Temple and Schur bounds for Fe₄ as a cubane

All 4 sites are Fe³⁺ (s = 5/2). H = Σ J Sᵢ·Sⱼ over 6 bonds (model values, cm⁻¹):
J = 60 on 1–4
J = 40 on 2–3
J = 10 on 1–3, 2–4, 3–4
J = 8 on 1–2
Bound E(S), the lowest energy of total spin S, and find the ground state's spin.

Bounds are rounded outwards (lower ones down, upper ones up), and the squared elements w and the terms of Schur's sum are rounded up. Errors and differences come from the printed numbers.

With S(…) summing spins, H is H₀ = 60 S₁·S₄ + 40 S₂·S₃ + 10 S(1,4)·S(2,3) plus V = −2 S₁·S₂. If S(1,4) and S(2,3) have spins a and b, H₀ has Kambe's levels ε = 25 a(a+1) + 15 b(b+1) + 5 S(S+1) − 875. Also −2 S₁·S₂ ≥ −2×(5/2)×(5/2) = −12.5.

By Weyl, a sector's nth level is at least its nth ε − 12.5; ρ is this bound for n = 2. Its first Kambe state has ⟨H⟩ = η ≥ E, where each bond of V adds J × projection factors × the dot product of the groups it joins. V's squared elements w to other states follow from 6j symbols, and only nonzero ones are listed. Temple gives E ≥ η − Σw/(ρ − η) if η < ρ. The Schur complement gives E ≥ L if L < ρ and Σ w/(ε − 12.5 − L) ≤ η − L.

S = 0, 6 multiplets: (a, b) = (0, 0) at ε = −875, (1, 1) at −795, (2, 2) at −635, (3, 3) at −395, …
  η = −875 + 0 = −875, and ρ = −807.5.
  To (1, 1) at −795: w = 2²×1225/48 < 102.09
  Temple: E ≥ −875 − 102.09/67.5 ≥ −876.52.
  Schur: L = −876.48 works, as 102.09/68.98 ≤ 1.48 ≤ 1.48.

S = 1, 15 multiplets: (a, b) = (0, 1) at ε = −835, (1, 0) at −815, (1, 1) at −785, (1, 2) at −725, …
  η = −835 + 0 = −835, and ρ = −827.5.
  To (1, 0) at −815: w = 2²×1225/144 < 34.03
  To (1, 1) at −785: w = 2²×35/24 < 5.834
  To (1, 2) at −725: w = 2²×140/9 < 62.23
  Temple: E ≥ −835 − 102.094/7.5 ≥ −848.62, worse than Weyl's −847.5.
  Schur: L = −838.78 works, as 34.03/11.28 + 5.834/41.28 + 62.23/101.28 ≤ 3.017 + 0.142 + 0.615 = 3.774 ≤ 3.78.

Diagonalization certifies −876.24544 ≤ E(0) ≤ −876.24543. Errors from that upper end, relative to η − E ≈ −875 + 876.24543 = 1.24543, with Schur and Ritz keeping the lowest Kambe states exactly:
  Weyl: ≥ −887.5 (904%)
  Temple: ≥ −876.52 (22%)
  1 state: ≥ −876.48 (19%), ≤ −875 (100%)
  2 states: ≥ −876.24572 (0.023%), ≤ −876.2412 (0.34%)
  3 states: ≥ −876.24544 (<0.01%), ≤ −876.24543 (<0.01%)
Second-order perturbation theory, −875 − 102.09/80 ≈ −876.276, is too low by 2.5% of η − E.

For other spins Weyl gives E(2) ≥ −777.5 from (1, 1), E(3) ≥ −687.5 from (1, 2), E(4) ≥ −557.5 from (1, 3), and no less for the rest. So S = 0 is lowest, by between −838.78 + 876.24543 = 37.46543 and −835 + 876.24544 = 41.24544 cm⁻¹.